A sum of squares for the XY model in a field on an infinite chain with third-neighbour bonds

Each site has a spin ½ with Pauli matrices X, Y, Z, and a string is a product of these. H is the sum of h over all shifts of the site numbers. Enclose the ground-state energy per site, e₀, for
  (a) h = 3X₁X₂ + 3X₁X₄ + Y₁Y₂ + Y₁Y₄ − X₁
  (b) h = X₁X₂ + X₁X₄ − 3Y₁Y₂ − 3Y₁Y₄ − 4X₁
  (c) h = 3X₁X₂ + 2X₁X₄ + Y₁Y₂ − Y₁Y₄ − 4X₁

Bounds are rounded outwards (lower ones down, upper ones up). Unless stated otherwise, percentages come from the rounded numbers as printed.

(a) Giving each term its own lowest eigenvalue, e₀ ≥ −9. The aim is to write the energy as a constant plus squares A†A, whose means cannot be negative. H is unchanged by shifts. Average the ground state over them, and write ≃ between operators that then have equal means. In A†A, two strings with real coefficients leave a cross term only if they commute, and a relative factor i reverses that. Take
  A₁ = 6 + 2Y₁Y₂ + 6X₂X₅ − X₂
    A₁² = 77 + 24Y₁Y₂ + 72X₂X₅ − 12X₂ − 12X₅ ≃ 77 + 24Y₁Y₂ + 72X₁X₄ − 24X₁
  A₂ = 3 + Y₁Y₄ + 3X₄X₅
    A₂² = 19 + 6Y₁Y₄ + 18X₄X₅ ≃ 19 + 6Y₁Y₄ + 18X₁X₂
Let W = A₁² + 4A₂², and compare it with the energy term by term:
operator | coefficient in W | in 24h
X₁X₂ | 4·18 = 72 | 72
X₁X₄ | 72 | 72
Y₁Y₂ | 24 | 24
Y₁Y₄ | 4·6 = 24 | 24
X₁ | −24 | −24
1 | 77 + 4·19 = 153 | 0
So 24h ≃ W − 153. As ⟨W⟩ ≥ 0, e₀ ≥ −51/8 = −6.375.

For an upper bound, take the uniform mixture with X₁X₂ = X₂X₃ = −1, repeated every two sites. Only products of the fixed strings have nonzero means, so ⟨X₁X₄⟩ = ⟨X₂X₅⟩ = −1, ⟨Y₁Y₂⟩ = ⟨Y₁Y₄⟩ = ⟨X₁⟩ = ⟨Y₂Y₃⟩ = ⟨Y₂Y₅⟩ = ⟨X₂⟩ = 0. The terms of h and of its shift by 1 give e₀ ≤ [3·(−1) + 3·(−1) + 3·(−1) + 3·(−1)]/2 = −6.

Hence −6.375 ≤ e₀ ≤ −6, a gap of 6.3% of the trial energy's depth below the spectrum's mean (at 0). A ring of 12 sites gives −6.057 (uncertified). Of the unrounded lower bound's slack in that ring, in shares rounded to add up, the squares in turn hold 57%, 43%.

(b) Term by term, e₀ ≥ −12. Average as before. Take
  A₁ = 9 − 10Y₁Y₄ + X₃X₄ − 2iY₁Z₄ − 2iZ₁Y₄ − X₁X₃
    A₁†A₁ = 191 − 180Y₁Y₄ + 18X₃X₄ − 18X₁X₃ − 40X₄ − 40X₁ + 6X₁X₄ ≃ 191 − 180Y₁Y₄ + 18X₁X₂ − 18X₁X₃ − 80X₁ + 6X₁X₄
  A₂ = 8 − 3Y₁Y₂ + 2X₂X₃ + 2X₂X₅ − 4Y₂Y₃ − 4X₂ − Z₁Z₂ − Y₂Y₄
    A₂² = 115 − 48Y₁Y₂ + 32X₂X₃ + 32X₂X₅ − 64Y₂Y₃ − 64X₂ − 16Z₁Z₂ − 16Y₂Y₄ + 24Y₁Y₃ − 6X₁X₂ + 6Y₁Y₄ + 8X₃X₅ + 16Z₂Z₃ − 16X₃ − 16X₅ + 8Y₃Y₄ ≃ 115 − 104Y₁Y₂ + 26X₁X₂ + 32X₁X₄ − 96X₁ + 8Y₁Y₃ + 6Y₁Y₄ + 8X₁X₃
Let W = 3A₁†A₁ + 5A₂²:
operator | in W | in 180h
X₁X₂ | 3·18 + 5·26 = 184 | 180
X₁X₄ | 3·6 + 5·32 = 178 | 180
Y₁Y₂ | 5·(−104) = −520 | −540
Y₁Y₄ | 3·(−180) + 5·6 = −510 | −540
X₁ | 3·(−80) + 5·(−96) = −720 | −720
X₁X₃ | 3·(−18) + 5·8 = −14 | 0
Y₁Y₃ | 5·8 = 40 | 0
1 | 3·191 + 5·115 = 1148 | 0
So 180h ≃ W − 1148 − 4X₁X₂ + 2X₁X₄ − 20Y₁Y₂ − 30Y₁Y₄ + 14X₁X₃ − 40Y₁Y₃. As ⟨W⟩ ≥ 0 and no string's mean exceeds 1 in size, e₀ ≥ (−1148 − 4 − 2 − 20 − 30 − 14 − 40)/180 = −629/90 ≥ −6.9889.

For an upper bound, take these blocks side by side (unnormalized, with Z = 1 on ↑), repeated every two sites:
  4|↑⟩ + (1 − 4i)|↓⟩ on site 1, with ⟨X₁⟩ = 8/33, ⟨Y₁⟩ = −32/33
  4|↑⟩ + (1 − 4i)|↓⟩ on site 2, with ⟨X₂⟩ = 8/33, ⟨Y₂⟩ = −32/33
A term's mean is the product of its parts' means in the blocks. The terms of h and of its shift by 1 give e₀ ≤ [(8/33)·(8/33) + (8/33)·(8/33) − 3·(−32/33)·(−32/33) − 3·(−32/33)·(−32/33) − 4·(8/33) + (8/33)·(8/33) + (8/33)·(8/33) − 3·(−32/33)·(−32/33) − 3·(−32/33)·(−32/33) − 4·(8/33)]/2 = −7072/1089 ≤ −6.4940.

Hence −6.9889 ≤ e₀ ≤ −6.4940, a gap of 7.6% of the trial energy's depth below the spectrum's mean (at 0). A ring of 12 sites gives −6.532. The squares hold 11%, 57%, and the leftover terms 32%.

(c) Term by term, e₀ ≥ −11. Average as before. Take
  A₁ = 9X₁ + 10X₂ + Y₄Y₅ + iZ₂Y₃ − 3iZ₂Y₅
    A₁†A₁ = 192 + 180X₁X₂ + 18X₁Y₄Y₅ + 20X₂Y₄Y₅ + 20Y₂Y₃ − 60Y₂Y₅ − 6Y₃Y₅ ≃ 192 + 180X₁X₂ + 18X₁Y₄Y₅ + 20X₁Y₃Y₄ + 20Y₁Y₂ − 60Y₁Y₄ − 6Y₁Y₃
  A₂ = 3 + 3X₁X₄ − 3X₁ − 3X₄ − iY₃Z₄ − iZ₄Y₅
    A₂†A₂ = 38 + 36X₁X₄ − 36X₁ − 36X₄ − 6X₁Y₃Y₄ − 6X₁Y₄Y₅ + 6Y₃Y₄ + 6Y₄Y₅ + 2Y₃Y₅ ≃ 38 + 36X₁X₄ − 72X₁ − 6X₁Y₃Y₄ − 6X₁Y₄Y₅ + 12Y₁Y₂ + 2Y₁Y₃
Let W = 3A₁†A₁ + 10A₂†A₂:
operator | in W | in 180h
X₁X₂ | 3·180 = 540 | 540
X₁X₄ | 10·36 = 360 | 360
Y₁Y₂ | 3·20 + 10·12 = 180 | 180
Y₁Y₄ | 3·(−60) = −180 | −180
X₁ | 10·(−72) = −720 | −720
X₁Y₄Y₅ | 3·18 + 10·(−6) = −6 | 0
X₁Y₃Y₄ | 3·20 + 10·(−6) = 0 | 0
Y₁Y₃ | 3·(−6) + 10·2 = 2 | 0
1 | 3·192 + 10·38 = 956 | 0
So 180h ≃ W − 956 + 6X₁Y₄Y₅ − 2Y₁Y₃. Thus e₀ ≥ (−956 − 6 − 2)/180 = −241/45 ≥ −5.3556.

For an upper bound, take the uniform mixture with X₁X₂ = X₂X₃ = −1, repeated every two sites. Then ⟨X₁X₄⟩ = ⟨X₂X₅⟩ = −1, ⟨Y₁Y₂⟩ = ⟨Y₁Y₄⟩ = ⟨X₁⟩ = ⟨Y₂Y₃⟩ = ⟨Y₂Y₅⟩ = ⟨X₂⟩ = 0. The terms of h and of its shift by 1 give e₀ ≤ [3·(−1) + 2·(−1) + 3·(−1) + 2·(−1)]/2 = −5.

Hence −5.3556 ≤ e₀ ≤ −5, a gap of 7.1% of the trial energy's depth below the spectrum's mean (at 0). A ring of 12 sites gives −5.068. The squares hold 53%, 32%, and the leftover terms 15%.